Weighted clusters for the spin-1/2 Heisenberg model in a field on the hyperkagome lattice, h = 0.6

Spins 1/2 sit on the infinite hyperkagome lattice (corner-sharing triangles in three dimensions). Its 3D cell has six sites (A1 to A6), and A4(0,1,0) is A4 shifted by (0,1,0) cells. Each cell's twelve bonds are equivalent, with J = 1: A1–A2, A1–A3, A1–A4, A1–A5, A2–A4(0,1,0), A2–A5, A2–A6(1,1,0), A3–A4, A3–A5(0,0,1), A3–A6, A4–A6(1,0,0), A5–A6(0,0,−1).
H = Σ J Sᵢ·Sⱼ − h Σ Sᶻᵢ counts each bond once, with h = 0.6 and ħ = 1. Bound the ground-state energy per site, e.

Bounds are rounded outwards (lower ones down, upper ones up), and a tiny safety margin can shift even round values. Unless stated otherwise, gaps and percentages come from the printed numbers.

Let c be the mean of ⟨S·S⟩ over the bonds and m that of ⟨Sᶻ⟩ over the sites. Then e = 2c − 0.6 m. Let each bond take the field 0.15 |J| from each end. One bond splits by its total Sᶻ, with levels −0.75, 0.25, 0.1, 0.4. Term by term, e ≥ −2 × 0.75 = −1.5000.

Any state bounds e from above. These repeat a unit along the given cell vectors, perhaps with commuting or disjoint gates on top, so that interval arithmetic can evaluate them on the infinite lattice.
optimized unit | repeated by | e ≤
six unentangled spins | (1,0,0) (0,1,0) (0,0,1) | −0.28 + 10⁻⁶
six spins with 12 commuting gates exp(−iθSᶻSᶻ), one a bond, in local axes | (1,0,0) (0,1,0) (0,0,1) | −0.4185
one 12-site cluster | (1,1,2) (1,0,0) (0,1,0) | −0.4073
one 12-site cluster joined by two 4-site gates | (1,1,2) (1,0,0) (0,1,0) | −0.4415

For Anderson's cluster bound, spread one cell's total couplings, 12 for c and −3.6 for m, over the matching terms in a cluster, to make an operator W. Averaged over its symmetry copies, ⟨W⟩ = 6e in the ground state, so e ≥ λ/6 for its lowest eigenvalue λ. The weights can be tuned, and other terms added with weights that cancel over equivalent places, since neither changes that average. These are six of 46 clusters tried with tuned weights, each the best trade-off of bound and simplicity in its size range, except V, picked as a weaker contrast:
I, A1 with its four neighbours: A1, A2, A3, A4, A5
II, a triangle with four of its six neighbours: A1, A2, A5, A3, A3(0,0,−1), A4, A6(0,0,−1)
III, a triangle with its six neighbours: A1, A2, A5, A3, A4, A3(0,0,−1), A4(0,1,0), A6(0,0,−1), A6(1,1,0)
IV, A1 with its four neighbours and seven further sites: A1, A2, A5, A3, A4, A6(0,0,−1), A3(0,0,−1), A6, A5(0,0,1), A6(1,0,0), A2(0,−1,0), A6(1,1,0)
V, a decagon with two of its ten neighbours: A1, A2, A4(0,1,0), A3(0,1,0), A6(0,1,0), A2(−1,0,0), A1(−1,0,0), A4(−1,0,0), A6, A3, A4, A4(−1,1,0)
VI, A1 with its four neighbours and eight further sites: A1, A2, A3, A4, A5, A6, A6(1,0,0), A6(0,0,−1), A6(1,1,0), A2(0,−1,0), A3(0,0,−1), A4(0,1,0), A5(0,0,1)

The table has certified lower bounds on e, with the number of free weights in brackets. The gap is from a row's best bound to the best trial state's energy, relative to that energy's magnitude, 0.4415.
cluster | sites | bonds | equal weights | tuned weights | added pair terms | added three-site terms | gap | seconds
I | 5 | 6 | −0.5601 | −0.5207 (2) | −0.5167 (4) | −0.5115 (5) | 16% | 0.2
II | 7 | 9 | −0.5474 | −0.5082 (7) | −0.5056 (19) | −0.4983 (46) | 13% | 0.5
III | 9 | 12 | −0.5391 | −0.5005 (3) | −0.5004 (7) | −0.4925 (16) | 12% | 1
IV | 12 | 16 | −0.5727 | −0.4953 (26) | −0.4938 (134) | not run | 12% | 19
V | 12 | 14 | −0.7369 | −0.5828 (6) | −0.5779 (18) | −0.5457 (45) | 24% | 12
VI | 13 | 18 | −0.5349 | −0.4923 (7) | −0.4910 (31) | not run | 11% | 6
On VI, tuned weights close 46% of the gap from −0.5349 and added pair terms 1.4%. The 9 sites of III beat the 12 of V by 0.0532.

Number the sites of VI from 1 to 13. Each row's terms share its weight evenly.
for | terms | equal weight | mean in a ground state of that W | tuned weight
c | 1–2, 1–3, 1–4, 1–5 | 8/3 | −0.242 | 5.219
c | 2–5, 3–4 | 4/3 | −0.158 | 2.27
c | 2–9, 3–6, 4–7, 5–8 | 8/3 | −0.239 | 1.734
c | 2–12, 3–13, 4–10, 5–11 | 8/3 | −0.239 | 1.735
c | 6–13, 7–10, 8–11, 9–12 | 8/3 | −0.250 | 1.042
m | 1 | −18/65 | −0.100 | −0.838
m | 2, 3, 4, 5 | −72/65 | 0.040 | −2.101
m | 6, 7, 8, 9 | −72/65 | 0.180 | −0.33
m | 10, 11, 12, 13 | −72/65 | 0.180 | −0.331
Equal weights let c be −0.250 on 6–13 but −0.158 on the equivalent 2–5. Tuning gives these two terms the weights 0.26 and 1.1, and both means become −0.220 in a mixture of the tuned W's lowest states. For total Sᶻ = 1/2, 3/2, 5/2, 7/2, 9/2, W's lowest levels are −2.9532, −2.9534, −2.9536, −2.6748, −2.3076, and no other sector goes below the least of them. With these rounded weights, interval Cholesky factorization proves W ≥ −2.9537, so e ≥ −0.4923.

That optimum still tells apart operators that the lattice makes equivalent. Added terms equalize the sets (a) and (b) in turn, each the best of up to four tried, using four of the 24 further free weights.
set | added terms | mean just before its turn | weight
(a) | Sᶻ₁Sᶻ₆, Sᶻ₁Sᶻ₇, Sᶻ₁Sᶻ₈, Sᶻ₁Sᶻ₉ | 0.029 | 0.036
(a) | Sᶻ₂Sᶻ₃, Sᶻ₄Sᶻ₅ | 0.028 | 0.162
(a) | Sᶻ₂Sᶻ₁₁, Sᶻ₄Sᶻ₁₃, Sᶻ₃Sᶻ₁₀, Sᶻ₅Sᶻ₁₂ | 0.009 | −0.198
(b) | Sᶻ₁Sᶻ₁₀, Sᶻ₁Sᶻ₁₁, Sᶻ₁Sᶻ₁₂, Sᶻ₁Sᶻ₁₃ | 0.026 | 0.036
(b) | Sᶻ₂Sᶻ₄, Sᶻ₃Sᶻ₅ | 0.027 | 0.162
(b) | Sᶻ₂Sᶻ₈, Sᶻ₃Sᶻ₇, Sᶻ₄Sᶻ₆, Sᶻ₅Sᶻ₉ | 0.006 | −0.198
The nine earlier weights are now 5.247, 2.262, 1.734, 1.734, 1.023, −0.889, −2.125, −0.293, −0.293. With this rounding, W ≥ −2.9497, so e ≥ −0.4917, a gain of 0.0006. With unrounded weights, the two steps bring 45% and 55% of the gain. The table's −0.4910 comes from a separate certificate, with all 31 free weights tuned to seven decimals.

The best lower bound is the table's entry for VI with added pair terms, whose certificate isn't printed. So −0.4910 ≤ e ≤ −0.4415, which is 0.1615 to 0.2110 below the unentangled state's −0.28. Diagonalizing 12 sites with periods (1,1,0) (1,0,1) (0,1,1) gives an uncertified −0.4719.
uncertified mean | optimum of cluster VI | best trial state | difference × coefficient in e
c | −0.2183 | −0.1868 | 0.0630
m | 0.0904 | 0.1132 | −0.0137
The last column adds up to 0.0493, which differs from cluster VI's gap of 0.0495 owing to rounding.

Retuning cluster IV, without added terms, at other values of h gives these bounds, beside its uncertified means:
h | e ≥ | c | m
0 | −0.4683 | −0.23 | −0.0001
0.2 | −0.4712 | −0.23 | 0.03
0.4 | −0.4799 | −0.23 | 0.06
0.8 | −0.5171 | −0.21 | 0.13
1 | −0.5473 | −0.19 | 0.16
1.4 | −0.6153 | −0.19 | 0.17
Used as a trial state at another h, the original ground state has energy e + (−m)(h − 0.6), which can't be below that row's bound. Since e ≤ −0.4415, h = 1.4 gives m ≤ (−0.6153 + 0.4415)/(−0.8) ≤ 0.218 and h = 0 gives m ≥ (−0.4683 + 0.4415)/0.6 ≥ −0.045.